A rank-one comparison for the transverse-field Ising model on a graph of six sites and nine bonds

Each site has a spin ½ with Pauli matrices X, Y, Z, and a string is a product of these. Enclose the lowest eigenvalue E₀ of
  (a) H = 2Z₁Z₂ + 2Z₁Z₃ + Z₁Z₄ + 2Z₂Z₃ + Z₂Z₄ + Z₃Z₄ + Z₄Z₅ + Z₄Z₆ + Z₅Z₆ − 5X₁ − 5X₂ − 5X₃ − 5X₄ − 6X₅ − 6X₆
  (b) H = 2Z₁Z₂ + 2Z₁Z₃ + Z₁Z₄ + 2Z₂Z₃ + Z₂Z₄ + Z₃Z₄ − Z₄Z₅ − Z₄Z₆ + 2Z₅Z₆ − 6X₁ − 6X₂ − 6X₃ − 6X₄ − 5X₅ − 5X₆
  (c) H = Z₁Z₂ + Z₁Z₃ + Z₁Z₄ + Z₂Z₃ + Z₂Z₄ + Z₃Z₄ + Z₄Z₅ + Z₄Z₆ + Z₅Z₆ − 4X₁ − 4X₂ − 4X₃ − 4X₄ − 4X₅ − 4X₆

Bounds, including intermediate ones, are rounded outwards (lower ones down, upper ones up). Percentages come from the rounded numbers as printed.

(a) Write H = T + V, with T the field. Flipping all spins changes neither. In the Z basis and in binary order from all up, with the first spin kept up, V = 12, 8, 8, 8, 2, 2, 2, 6, 2, −2, −2, −2, −4, −4, −4, 0, 2, −2, −2, −2, −4, −4, −4, 0, 0, −4, −4, −4, −2, −2, −2, 2. Adding the two minima gives E₀ ≥ −32 − 4 = −36.

By Perron–Frobenius the ground state is even under that flip, and an even excitation of T's ground state φ reverses at least two X's. In the even sector, T's lowest level is −32 and its next is Δ = 2(5 + 5) = 20 higher, so there T ≥ −12 − 20|φ⟩⟨φ|. With D = V + 20.73, this gives H + 32.73 ≥ D − Δ|φ⟩⟨φ|. As D is positive, the right side is nonnegative just when ⟨φ|D⁻¹|φ⟩ ≤ 1/Δ, and φ weights all configurations equally. Counting equal values of V together, 32⟨φ|D⁻¹|φ⟩ is
  9/16.73 + 9/18.73 + 3/20.73 + 6/22.73 + 1/26.73 + 3/28.73 + 1/32.73 ≤ 1.5996 ≤ 32/20,
which proves E₀ ≥ −32.73.

For an upper bound, take these blocks side by side (unnormalized, with Z = 1 on ↑):
  2|↑↑↑⟩ + 3|↑↑↓⟩ + 3|↑↓↑⟩ + 3|↑↓↓⟩ + 3|↓↑↑⟩ + 3|↓↑↓⟩ + 3|↓↓↑⟩ + 2|↓↓↓⟩ on sites 1, 2 and 3, with ⟨X₁⟩ = ⟨X₂⟩ = ⟨X₃⟩ = 30/31, ⟨Z₁⟩ = ⟨Z₂⟩ = ⟨Z₃⟩ = 0, ⟨Z₁Z₂⟩ = ⟨Z₁Z₃⟩ = ⟨Z₂Z₃⟩ = −5/31
  4|↑↑↑⟩ + 5|↑↑↓⟩ + 5|↑↓↑⟩ + 5|↑↓↓⟩ + 5|↓↑↑⟩ + 5|↓↑↓⟩ + 5|↓↓↑⟩ + 4|↓↓↓⟩ on sites 4, 5 and 6, with ⟨X₄⟩ = ⟨X₅⟩ = ⟨X₆⟩ = 90/91, ⟨Z₄⟩ = 0, ⟨Z₄Z₅⟩ = ⟨Z₄Z₆⟩ = ⟨Z₅Z₆⟩ = −9/91
A term's mean is the product of its parts' means in the blocks. This gives ⟨H⟩ = 2·(−5/31) + 2·(−5/31) + 2·(−5/31) − 9/91 − 9/91 − 9/91 − 5·(30/31) − 5·(30/31) − 5·(30/31) − 5·(90/91) − 6·(90/91) − 6·(90/91) ≤ −32.5937.

Hence −32.73 ≤ E₀ ≤ −32.5937, a gap of 23% of the trial energy's depth below the lowest level of the field alone (at −32). Numerically (uncertified) E₀ ≈ −32.7009, so the upper bound has 79% of the slack.

(b) Now V = 9, 7, 7, 13, 7, 1, 1, 3, −1, −3, −3, 3, 1, −5, −5, −3, −1, −3, −3, 3, 1, −5, −5, −3, −3, −5, −5, 1, 3, −3, −3, −1. Adding the two minima gives E₀ ≥ −34 − 5 = −39.

In the even sector, T's lowest level is −34 and its next is Δ = 2(5 + 5) = 20 higher, so there T ≥ −14 − 20|φ⟩⟨φ|. With D = V + 20.87, this gives H + 34.87 ≥ D − Δ|φ⟩⟨φ|. Then 32⟨φ|D⁻¹|φ⟩ is
  6/15.87 + 9/17.87 + 3/19.87 + 5/21.87 + 4/23.87 + 3/27.87 + 1/29.87 + 1/33.87 ≤ 1.5996 ≤ 32/20,
which proves E₀ ≥ −34.87.

For an upper bound, take these blocks side by side:
  3|↑↑↑⟩ + 4|↑↑↓⟩ + 4|↑↓↑⟩ + 4|↑↓↓⟩ + 4|↓↑↑⟩ + 4|↓↑↓⟩ + 4|↓↓↑⟩ + 3|↓↓↓⟩ on sites 1, 2 and 3, with ⟨X₁⟩ = ⟨X₂⟩ = ⟨X₃⟩ = 56/57, ⟨Z₁⟩ = ⟨Z₂⟩ = ⟨Z₃⟩ = 0, ⟨Z₁Z₂⟩ = ⟨Z₁Z₃⟩ = ⟨Z₂Z₃⟩ = −7/57
  4|↑↑↑⟩ + 4|↑↑↓⟩ + 4|↑↓↑⟩ + 3|↑↓↓⟩ + 3|↓↑↑⟩ + 4|↓↑↓⟩ + 4|↓↓↑⟩ + 4|↓↓↓⟩ on sites 4, 5 and 6, with ⟨X₄⟩ = ⟨X₅⟩ = ⟨X₆⟩ = 56/57, ⟨Z₄⟩ = 0, ⟨Z₄Z₅⟩ = ⟨Z₄Z₆⟩ = 7/57, ⟨Z₅Z₆⟩ = −7/57
This gives ⟨H⟩ = 2·(−7/57) + 2·(−7/57) + 2·(−7/57) − 7/57 − 7/57 + 2·(−7/57) − 6·(56/57) − 6·(56/57) − 6·(56/57) − 6·(56/57) − 5·(56/57) − 5·(56/57) = −658/19 ≤ −34.6315.

Hence −34.87 ≤ E₀ ≤ −34.6315, a gap of 38% of the trial energy's depth below the lowest level of the field alone (at −34). Numerically E₀ ≈ −34.7673, so the upper bound has 57% of the slack.

(c) Now V = 9, 5, 5, 5, −1, −1, −1, 3, 3, −1, −1, −1, −3, −3, −3, 1, 3, −1, −1, −1, −3, −3, −3, 1, 1, −3, −3, −3, −1, −1, −1, 3. Adding the two minima gives E₀ ≥ −24 − 3 = −27.

In the even sector, T's lowest level is −24 and its next is Δ = 2(4 + 4) = 16 higher, so there T ≥ −8 − 16|φ⟩⟨φ|. With D = V + 16.48, this gives H + 24.48 ≥ D − Δ|φ⟩⟨φ|. Then 32⟨φ|D⁻¹|φ⟩ is
  9/13.48 + 12/15.48 + 3/17.48 + 4/19.48 + 3/21.48 + 1/25.48 ≤ 1.9988 ≤ 32/16,
which proves E₀ ≥ −24.48.

For an upper bound, take these blocks side by side:
  3|↑↑↑⟩ + 4|↑↑↓⟩ + 4|↑↓↑⟩ + 4|↑↓↓⟩ + 4|↓↑↑⟩ + 4|↓↑↓⟩ + 4|↓↓↑⟩ + 3|↓↓↓⟩ on sites 1, 2 and 3, with ⟨X₁⟩ = ⟨X₂⟩ = ⟨X₃⟩ = 56/57, ⟨Z₁⟩ = ⟨Z₂⟩ = ⟨Z₃⟩ = 0, ⟨Z₁Z₂⟩ = ⟨Z₁Z₃⟩ = ⟨Z₂Z₃⟩ = −7/57
  3|↑↑↑⟩ + 4|↑↑↓⟩ + 4|↑↓↑⟩ + 4|↑↓↓⟩ + 4|↓↑↑⟩ + 4|↓↑↓⟩ + 4|↓↓↑⟩ + 3|↓↓↓⟩ on sites 4, 5 and 6, with ⟨X₄⟩ = ⟨X₅⟩ = ⟨X₆⟩ = 56/57, ⟨Z₄⟩ = 0, ⟨Z₄Z₅⟩ = ⟨Z₄Z₆⟩ = ⟨Z₅Z₆⟩ = −7/57
This gives ⟨H⟩ = −7/57 − 7/57 − 7/57 − 7/57 − 7/57 − 7/57 − 4·(56/57) − 4·(56/57) − 4·(56/57) − 4·(56/57) − 4·(56/57) − 4·(56/57) = −462/19 ≤ −24.3157.

Hence −24.48 ≤ E₀ ≤ −24.3157, a gap of 52% of the trial energy's depth below the lowest level of the field alone (at −24). Numerically E₀ ≈ −24.4648, so the upper bound has 91% of the slack.